Ground-state bootstrap of a circuit of six Josephson junctions on three islands

Superconducting islands 1, 2 and 3 and the ground, 0, are joined by the junctions 1–0 (area 0.5), 1–2, 1–3, 2–0, 2–3 (flux phase π) and 3–0 (area 0.5). A junction of the default area, 1, has capacitance C and Josephson energy 6, in units of e²/2C. H = 4nᵀc⁻¹n + V, where c is the capacitance matrix in units of C, nⱼ = −i ∂/∂φⱼ counts Cooper pairs, with no cut-off, and
  V = −3 cos φ₁ − 6 cos φ₂ − 3 cos φ₃ − 6 cos(φ₁ − φ₃) − 6 cos(φ₁ − φ₂) + 6 cos(φ₂ − φ₃).
Bound the ground energy E₀ on both sides.

Bounds, including derived ones, are rounded outwards (lower ones down, upper ones up). Gaps and growth factors come from the printed numbers.

Here c = [2.5, −1, −1; −1, 3, −1; −1, −1, 2.5], so the charging energy is (104n₁² + 112n₁n₂ + 128n₁n₃ + 84n₂² + 112n₂n₃ + 104n₃²)/35. The ground state is invariant under (φ₁, φ₂, φ₃) → (−φ₁, −φ₂, −φ₃). For an angle θ, write i[H, θ] = 2κm with [θ, m] = i, and V′ = i[m, V]. The stationarity of m sin tθ is the recursion 2κt⟨m cos tθ m⟩ = ⟨V′ sin tθ⟩ − ½κt³⟨cos tθ⟩. For instance, at t = 1:
  θ = φ₁: κ = 104/35, m = (13n₁ + 7n₂ + 8n₃)/13, V′ = (39 sin φ₁ + 42 sin φ₂ + 24 sin φ₃ + 30 sin(φ₁ − φ₃) + 36 sin(φ₁ − φ₂) + 6 sin(φ₂ − φ₃))/13
    ⟨m cos θ m⟩ = (1365 − 1352⟨cos φ₁⟩ + 1260⟨cos φ₂⟩ + 1050⟨cos φ₃⟩ − 1365⟨cos 2φ₁⟩ − 1470⟨cos(φ₁ + φ₂)⟩ − 840⟨cos(φ₁ + φ₃)⟩ + 840⟨cos(φ₁ − φ₃)⟩ + 1470⟨cos(φ₁ − φ₂)⟩ − 1050⟨cos(2φ₁ − φ₃)⟩ − 1260⟨cos(2φ₁ − φ₂)⟩ − 210⟨cos(φ₁ + φ₂ − φ₃)⟩ + 210⟨cos(φ₁ − φ₂ + φ₃)⟩)/5408
  θ = φ₁ − φ₃: κ = 16/7, m = 0.5n₁ − 0.5n₃, V′ = 1.5 sin φ₁ − 1.5 sin φ₃ + 6 sin(φ₁ − φ₃) + 3 sin(φ₁ − φ₂) − 3 sin(φ₂ − φ₃)
    ⟨m cos θ m⟩ = (84 + 21⟨cos φ₁⟩ + 21⟨cos φ₃⟩ − 32⟨cos(φ₁ − φ₃)⟩ − 42⟨cos(φ₁ − φ₂)⟩ + 42⟨cos(φ₂ − φ₃)⟩ − 21⟨cos(2φ₁ − φ₃)⟩ − 21⟨cos(φ₁ − 2φ₃)⟩ − 84⟨cos(2φ₁ − 2φ₃)⟩ − 42⟨cos(2φ₁ − φ₂ − φ₃)⟩ + 42⟨cos(φ₁ + φ₂ − 2φ₃)⟩)/128

For a real periodic F, H is the local energy ε = (H exp F)/exp F plus a positive form in the operators ∂ⱼ − ∂ⱼF. Take
  F = 0.4 cos φ₁ + 0.8 cos φ₂ + 0.4 cos φ₃ + 0.8 cos(φ₁ − φ₃) + 0.9 cos(φ₁ − φ₂) − 0.7 cos(φ₂ − φ₃)
  ∂₁F = −0.4 sin φ₁ − 0.8 sin(φ₁ − φ₃) − 0.9 sin(φ₁ − φ₂)
  ∂₂F = −0.8 sin φ₂ + 0.9 sin(φ₁ − φ₂) + 0.7 sin(φ₂ − φ₃)
  ∂₃F = −0.4 sin φ₃ + 0.8 sin(φ₁ − φ₃) − 0.7 sin(φ₂ − φ₃)
  ε = (−5926 − 4818 cos φ₁ − 7332 cos φ₂ − 3026 cos φ₃ + 416 cos 2φ₁ + 896 cos(φ₁ + φ₂) + 512 cos(φ₁ + φ₃) − 6678 cos(φ₁ − φ₃) − 6856 cos(φ₁ − φ₂) + 1344 cos 2φ₂ + 896 cos(φ₂ + φ₃) + 5504 cos(φ₂ − φ₃) + 416 cos 2φ₃ + 640 cos(2φ₁ − φ₃) + 864 cos(2φ₁ − φ₂) + 112 cos(φ₁ + φ₂ − φ₃) + 640 cos(φ₁ − 2φ₃) + 32 cos(φ₁ − φ₂ + φ₃) − 144 cos(φ₁ − φ₂ − φ₃) + 1008 cos(φ₁ − 2φ₂) − 784 cos(2φ₂ − φ₃) − 672 cos(φ₂ − 2φ₃) + 1280 cos(2φ₁ − 2φ₃) + 1440 cos(2φ₁ − φ₂ − φ₃) + 1539 cos(2φ₁ − 2φ₂) − 1120 cos(φ₁ + φ₂ − 2φ₃) − 1134 cos(φ₁ − 2φ₂ + φ₃) + 931 cos(2φ₂ − 2φ₃))/1750
A sum of squares proves ε ≥ −12.4, so E₀ ≥ −12.4.

At level L, an operator O combines products of up to L of V's exponentials, and of up to L − 1 with one nⱼ. Every state has ⟨O†O⟩ ≥ 0, and the ground state is stationary and has ⟨O†[H, O]⟩ ≥ 0 too. The least and greatest ⟨H⟩ that they allow bound E₀, by exactly checked semidefinite duals. The gap is from the lower bound to the best trial energy, relative to the zero-point energy, E₀ − min V ≈ 6.98.

L | operators | lower, from ⟨O†O⟩ alone | lower | upper | gap | seconds
1 | 16 | −12.33 | −12.04 | none | 0.10 | 0.2
2 | 94 | −11.393 | −11.349 | −9.07 | 0.0027 | 33

Trial states give E₀ ≤ −9.20 (a product state) and E₀ ≤ −11.330 (all |nⱼ| ≤ 9). With constraints left out at level 2:

restriction | lower | distance from the best trial energy grows by
no exponential multiplies an nⱼ | −11.50 | ×8.9
no new operator uses φ₁ − φ₂ | −11.360 | ×1.6
no new operator uses φ₂ | −11.365 | ×1.8

The constraints bound other means too. The last two columns are uncertified.

mean of | certified at level 2, with ⟨H⟩ ≤ the trial energy | an optimum of ⟨O†O⟩ ≥ 0 at level 1 | product state
cos φ₁ | [0.7614, 0.7708] | 0.76 | 0.82
cos(φ₁ − φ₂) | [0.717, 0.730] | 0.67 | 0.65
cos(φ₁ − φ₃) | [0.644, 0.682] | 0.61 | 0.51
cos φ₂ | [0.7522, 0.7613] | 0.73 | 0.79

O = 0.2 sin φ₁ − 0.5 sin φ₂ + 0.4 sin φ₃ − 0.9 sin(φ₁ − φ₃) + 0.7 sin(φ₁ − φ₂) − sin(φ₂ − φ₃) has zero mean, ⟨O[H, O]⟩ ≤ 5.392 and ⟨O²⟩ ≥ 3.507, so E₁ − E₀ ≤ 1.538 (diagonalization gives 1.292). With a flux phase of 0 on junction 2–3 instead, level 2 and a trial state put E₀ in [−20.0900, −20.0846], lower by at least 8.73. The harmonic approximation min V + ½Σω, with min V ≈ −18.306 and ω ≈ 2.74, 6.37, 6.58, gives −10.461, which is provably too high.